Nine quantum particles joined as a 4-clique with a tail of five: bounds from springs

Nine distinguishable particles of mass 1, except that number 8 has mass 2, move in the two-dimensional continuum at zero total momentum. They are bonded along 12, 13, 14, 23, 24, 34, 45, 56, 67, 78, 89, and H = Σpᵢ²/2mᵢ + Σ_bonds v(r), with ħ = 1. Bound the ground-state energy E for v = −1/r and v = r.

Bounds are rounded outwards (lower ones down, upper ones up), and the constants in their formulas in the safe direction; error margins can move even an exact value by one in its last digit. Percentages come from the printed numbers.

If the kinetic energy is at least Σap², with each p conjugate to its bond, then E is at least the sum of the lowest levels e(a) of ap² + v. The naive split divides each particle's 1/2m equally among its bonds. Any springs kr²/2 on the bonds give a split that wastes nothing: if their ground state has ⟨r²⟩ = D on a bond, then a = kD²/2 and p = Σₗ⟨rₗ·r⟩pₗ/⟨r²⟩ (optimized Hall–Post). In the tables D, a and e are rounded down in turn, and sums count each bond of a row. For k = 1 the normal modes' z = ω² solve (z − 4)²(2z⁶ − 26z⁵ + 124z⁴ − 271z³ + 274z² − 110z + 10) = 0, and are 0.126, 0.703, 1.50, 2.19, 3.39, 4, 4, 5.10, so Σω = ΣD ≈ 12.0.
bonds | naive a | D | a
12, 13, 23 | 1/6 + 1/6 = 1/3 | 0.999999 | 0.499999
14, 24, 34 | 1/6 + 1/8 = 7/24 | 0.972163 | 0.472550
45 | 1/8 + 1/4 = 3/8 | 1.216768 | 0.740262
56 | 1/4 + 1/4 = 1/2 | 1.270447 | 0.807017
67 | 1/4 + 1/4 = 1/2 | 1.271078 | 0.807819
78 | 1/4 + 1/8 = 3/8 | 1.116661 | 0.623465
89 | 1/8 + 1/2 = 5/8 | 1.203053 | 0.723668

For v = −1/r, scaling gives e(a) = −1/a. The best springs obey k ∝ 1/D^(3/2), solved by iteration (0.1 s) and rounded.
bond | naive e | e at k = 1 | tuned k | D | a | e
12 (×3) | −3.000 | −2.001 | 0.97 | 1.0114 | 0.4961 | −2.016
14 (×3) | −3.429 | −2.117 | 1 | 0.9909 | 0.4909 | −2.038
45 | −2.667 | −1.351 | 0.35 | 1.9939 | 0.6957 | −1.438
56 | −2.000 | −1.240 | 0.25 | 2.4960 | 0.7787 | −1.285
67 | −2.000 | −1.238 | 0.25 | 2.4874 | 0.7733 | −1.294
78 | −2.667 | −1.604 | 0.43 | 1.7439 | 0.6538 | −1.530
89 | −1.600 | −1.382 | 0.32 | 2.1214 | 0.7200 | −1.389
Summing over bonds gives E ≥ −30.221 (naive), −19.169 (k = 1) and −19.098 (tuned k). Parabolas α + 1.06 kr²/2 that touch v lie above it, so envelope theory gives Σα + Σω ≤ −14.335 + 9.289 × √1.06, and E ≤ −4.771. A Gaussian with variances sD has ⟨H⟩ ≤ 2.3222/s − 11.800/√s, so E ≤ −14.990 at s = 0.155. Write it as exp(−ρ²/4s). Any function of this hyperradius ρ sees at most −0.58055∇² − 44.946/ρ in 16 dimensions, the operator that reproduces those terms, so E ≤ −15.465.
Thus −19.098 ≤ E ≤ −15.465. Relative to the best upper bound, the three splits fall short by 95%, 24% and 23%, and the envelope misses by 69%. Tuning the springs closes 2% of the gap left at k = 1.

For v = r, scaling gives e(a) ≥ 1.73721 a^(1/3). The best springs obey k ∝ 1/√D, solved by iteration (0.09 s) and rounded.
bond | naive e | e at k = 1 | tuned k | D | a | e
12 (×3) | 1.204 | 1.37882 | 0.99 | 1.003771 | 0.498740 | 1.37766
14 (×3) | 1.152 | 1.35311 | 1 | 0.975975 | 0.476263 | 1.35665
45 | 1.252 | 1.57149 | 0.87 | 1.298555 | 0.733516 | 1.56671
56 | 1.378 | 1.61738 | 0.84 | 1.383384 | 0.803775 | 1.61521
67 | 1.378 | 1.61791 | 0.84 | 1.382732 | 0.803018 | 1.61470
78 | 1.252 | 1.48407 | 0.91 | 1.175095 | 0.628285 | 1.48789
89 | 1.485 | 1.55966 | 0.87 | 1.289324 | 0.723125 | 1.55927
Summing over bonds gives E ≥ 13.813 (naive), 16.04630 (k = 1) and 16.04671 (tuned k). Parabolas α + 1.01 kr²/2 that touch v lie above it, so envelope theory gives Σα + Σω ≤ 5.847 + 11.554 × √1.01, and E ≤ 17.459. A Gaussian with variances sD has ⟨H⟩ ≤ 2.8884/s + 14.640 √s, so E ≤ 16.107 at s = 0.538. Functions of its hyperradius see at most −0.72210∇² + 3.7176 ρ in 16 dimensions, so E ≤ 16.096.
Thus 16.04671 ≤ E ≤ 16.096. Relative to the best upper bound, the three splits fall short by 14%, 0.31% and 0.31%, and the envelope misses by 8.5%. Tuning the springs closes under 1% of the gap left at k = 1.